Temple and Schur bounds for Fe₅ as a fan of 3 triangles

All 5 sites are Fe³⁺ (s = 5/2). H = Σ J Sᵢ·Sⱼ over 7 bonds (model values, cm⁻¹):
J = 80 on 1–5
J = 60 on 2–5, 3–5, 4–5
J = 24 on 1–2
J = 20 on 2–3, 3–4
Bound E(S), the lowest energy of total spin S, and find the ground state's spin.

Bounds are rounded outwards (lower ones down, upper ones up), and the squared elements w and the terms of Schur's sum are rounded up. Errors and differences come from the printed numbers.

With S(…) summing spins, H is H₀ = 24 S₁·S₂ + 20 S(1,2,4)·S₃ + 60 S(1,2,3,4)·S₅ plus V = −20 S₁·S₃ + 20 S₁·S₅. If S(1,2), S(1,2,4) and S(1,2,3,4) have spins a, b and c, H₀ has Kambe's levels ε = 12 a(a+1) − 10 b(b+1) − 20 c(c+1) + 30 S(S+1) − 560. Piece by piece,
  −20 S₁·S₃ ≥ −20×(5/2)×(5/2) = −125
  20 S₁·S₅ ≥ −20×(5/2)×(5/2 + 1) = −175
So V ≥ −125 − 175 = −300.

By Weyl, a sector's nth level is at least its nth ε − 300; ρ is this bound for n = 2. Its first Kambe state has ⟨H⟩ = η ≥ E, where each bond of V adds J × projection factors × the dot product of the groups it joins. V's squared elements w to other states follow from 6j symbols, and only nonzero ones are listed. Temple gives E ≥ η − Σw/(ρ − η) if η < ρ. The Schur complement gives E ≥ L if L < ρ and Σ w/(ε − 300 − L) ≤ η − L.

S = 15/2, 56 multiplets: (a, b, c) = (5, 15/2, 10) at ε = −1125, (5, 15/2, 9) at −725, (4, 13/2, 9) at −695, (5, 13/2, 9) at −575, …
  η = −1125 − 20×(1/3)×(75/4) + 20×(1/4)×(−55/2) = −1387.5, and ρ = −1025.
  To (5, 15/2, 9) at −725: w = 20²×525/1216 < 172.7
  To (4, 13/2, 9) at −695: w = 20²×1575/608 < 1037
  To (5, 13/2, 9) at −575: w = 20²×525/608 < 345.4
  Temple: E ≥ −1387.5 − 1555.1/362.5 ≥ −1391.79.
  Schur: L = −1391.26 works, as 172.7/366.26 + 1037/396.26 + 345.4/516.26 ≤ 0.472 + 2.617 + 0.67 = 3.759 ≤ 3.76.

S = 13/2, 79 multiplets: (a, b, c) = (5, 15/2, 9) at ε = −1175, (4, 13/2, 9) at −1145, (5, 13/2, 9) at −1025, (5, 15/2, 8) at −815, …
  η = −1175 − 20×(1/3)×(35/4) + 20×(29/108)×(−25) = −36925/27, between −1367.5926 and −1367.5925, and ρ = −1445.
  To (4, 13/2, 9) at −1145: w = (−18×20 − 5×20)²×25/1944 < 2721.2
  To (5, 13/2, 9) at −1025: w = (−18×20 − 5×20)²×25/5832 < 907.07
  To (5, 15/2, 8) at −815: w = 20²×9100/12393 < 293.72
  To (4, 13/2, 8) at −785: w = 20²×80275/33048 < 971.62
  To (5, 13/2, 8) at −665: w = 20²×80275/99144 < 323.88
  Temple fails, as η ≥ ρ.
  Schur: L = −1473.42 works, as 2721.2/28.42 + 907.07/148.42 + 293.72/358.42 + 971.62/388.42 + 323.88/508.42 ≤ 95.7495 + 6.1116 + 0.8195 + 2.5015 + 0.6371 = 105.8192 ≤ 105.8274.

S = 11/2, 100 multiplets: (a, b, c) = (5, 15/2, 8) at ε = −1205, (4, 13/2, 8) at −1175, (3, 11/2, 8) at −1141, (5, 13/2, 8) at −1055, …
  η = −1205 − 20×(1/3)×(−1/4) + 20×(127/432)×(−45/2) = −1335.625, and ρ = −1475.
  To (4, 13/2, 8) at −1175: w = (−16×20 − 5×20)²×247/10752 < 4052.4
  To (5, 13/2, 8) at −1055: w = (−16×20 − 5×20)²×247/32256 < 1350.8
  To (5, 15/2, 7) at −885: w = 20²×2717/3072 < 353.78
  To (4, 13/2, 7) at −855: w = 20²×8151/3584 < 909.71
  To (5, 13/2, 7) at −735: w = 20²×2717/3584 < 303.24
  Temple fails, as η ≥ ρ.
  Schur: L = −1501.6 works, as 4052.4/26.6 + 1350.8/146.6 + 353.78/316.6 + 909.71/346.6 + 303.24/466.6 ≤ 152.3459 + 9.2142 + 1.1175 + 2.6247 + 0.6499 = 165.9522 ≤ 165.975.

S = 9/2, 115 multiplets: (a, b, c) = (5, 15/2, 7) at ε = −1215, (4, 13/2, 7) at −1185, (3, 11/2, 7) at −1151, (2, 9/2, 7) at −1113, …
  η = −1215 − 20×(1/3)×(−33/4) + 20×(37/112)×(−20) = −9045/7, between −1292.143 and −1292.142, and ρ = −1485.
  To (4, 13/2, 7) at −1185: w = (−14×20 − 5×20)²×81/2744 < 4263
  To (5, 13/2, 7) at −1065: w = (−14×20 − 5×20)²×27/2744 < 1421
  To (5, 15/2, 6) at −935: w = 20²×540/637 < 339.1
  To (4, 13/2, 6) at −905: w = 20²×75735/35672 < 849.3
  To (5, 13/2, 6) at −785: w = 20²×25245/35672 < 283.1
  Temple fails, as η ≥ ρ.
  Schur: L = −1506.38 works, as 4263/21.38 + 1421/141.38 + 339.1/271.38 + 849.3/301.38 + 283.1/421.38 ≤ 199.392 + 10.051 + 1.25 + 2.819 + 0.672 = 214.184 ≤ 214.237.

Diagonalization certifies −1390.1726 ≤ E(15/2) ≤ −1390.1725. Errors from that upper end, relative to η − E ≈ −1387.5 + 1390.1725 = 2.6725, with Schur and Ritz keeping the lowest Kambe states exactly:
  Weyl: ≥ −1425 (1303%)
  Temple: ≥ −1391.79 (61%)
  1 state: ≥ −1391.26 (41%), ≤ −1387.5 (100%)
  2 states: ≥ −1390.92 (28%), ≤ −1387.83 (88%)
  3 states: ≥ −1390.254 (3.0%), ≤ −1389.70 (18%)
  5 states: ≥ −1390.1792 (0.25%), ≤ −1390.152 (0.77%)
  9 states: ≥ −1390.1727 (<0.01%), ≤ −1390.1720 (0.019%)
Second-order perturbation theory, −1387.5 − 172.7/400 − 1037/430 − 345.4/550 ≈ −1390.97, is too low by 30% of η − E.

For other spins Weyl gives E(7/2) ≥ −1505 from (5, 15/2, 6), E(5/2) ≥ −1475 from (5, 15/2, 5), E(3/2) ≥ −1395 from (4, 13/2, 4), E(1/2) ≥ −1291 from (3, 11/2, 3), and no less for the rest. Schur improves that to E(7/2) ≥ −1490, E(5/2) ≥ −1452.99 and E(3/2) ≥ −1376.67. That leaves S = 5/2, 7/2, 9/2, 11/2, 13/2 and 15/2 open. With every sector diagonalized, E(11/2) ≤ −1423.291 and any other spin has E ≥ −1417.369, so 11/2 is lowest, by at least 5.922 cm⁻¹.